The hyperfine ground state of an organic radical with 7 nuclei

A spin 1/2, S₁, has H = Σ A S₁·I (model values, MHz) with 1 × ³¹P (I = 1/2, A = 40), 4 × ¹H (I = 1/2, A = 3) and 2 × ¹⁹F (I = 1/2, A = −4). Bound the lowest energy E₀.

Bounds are rounded outwards (lower ones down, upper ones up), term by term in the sums for δ. Errors come from the printed bounds.

E₀ is at least the sum of the minima of H's parts, and for spins a ≤ b a dot product lies between −a(b+1) and ab. Nucleus by nucleus, E₀ ≥ −40×(1/2)×(1/2 + 1) − 4×3×(1/2)×(1/2 + 1) − 2×4×(1/2)×(1/2) = −41.

Call the groups' total spins S₂ to S₄. A star of bonds has no sign problem, so by Perron–Frobenius the ground state has each at its largest size, K = 1/2 for S₂, 4×1/2 = 2 for S₃ and 2×1/2 = 1 for S₄. Lieb–Mattis gives its total spin, S = |1/2 + 2 − 1 − 1/2| = 1. The collinear state gives E₀ ≤ −(1/2)×(40×1/2 + 3×2 + 4×1) = −15, and group by group E₀ ≥ −40×(1/2)×(1/2 + 1) − 3×(1/2)×(2 + 1) − 4×(1/2)×1 = −36.5.

Slice the couplings into nested layers, each with one coupling to a sum of spins S(…):
  37 S₁·S₂ ≥ −37×(1/2)×(1/2 + 1) = −27.75
  3 S₁·S(2,3) ≥ −3×(1/2)×(5/2 + 1) = −5.25
  −4 S₁·S₄ ≥ −4×(1/2)×1 = −2
So E₀ ≥ −35.

The negative couplings give at least −2, and the positive ones can be treated better. For spin 1/2 and A > 0 the ground state has every group up and the central spin down, mixed with single flip-flops. Its energy is −ΣAK/2 − δ, where the secular equation reads δ = Σ A²K/(2ΣAK + 2δ − A). Here 2ΣAK = 52 and A²K = 40²×1/2 = 800, 3²×2 = 18. The right side falls with δ, so upper and lower bounds alternate, starting from half the largest A:
  δ ≤ 20 gives δ ≥ 800/52 + 18/89 ≥ 15.38 + 0.2 = 15.58
  δ ≥ 15.58 gives δ ≤ 800/43.16 + 18/80.16 ≤ 18.54 + 0.23 = 18.77
  δ ≤ 18.77 gives δ ≥ 800/49.54 + 18/86.54 ≥ 16.148 + 0.207 = 16.355
  δ ≥ 16.355 gives δ ≤ 800/44.71 + 18/81.71 ≤ 17.894 + 0.221 = 18.115
So E₀ ≥ −2 − (52/4 + 18.115) = −33.115.

From above, couple spins of sizes a and b to c (a ⊗ b → c), step by step. In a coupled state Sᵢ acts as gᵢS(X) (projection theorem), with g = 1 at first. Joining X to Y adds the energy G times the product S(X)·S(Y), where G = Σ A gᵢgⱼ over the bonds between them:
  Align S(3,4) to 3: g = 1/3 for spin 1 and 2/3 for spin 2.
  S₁ with S₂, 1/2 ⊗ 1/2 → 0: product (0 − 0.75 − 0.75)/2 = −0.75, G = 40, energy −30.
So E₀ ≤ −30, with S = 3 carried by S(3,4).

Diagonalizing 11 states certifies −30.965 ≤ E₀ ≤ −30.964 MHz. Measured from the upper end, and relative to the 15.964 that it gains below the collinear state, the errors are 63% for nuclei, 35% for groups, 25% for layers, 13% for δ and 6.0% for the coupled state. At total Sᶻ = 1, ⟨Sᶻ⟩ ≈ −0.078 for S₁, 0.079 for S₂, 1.498 for S₃ and −0.499 for S₄.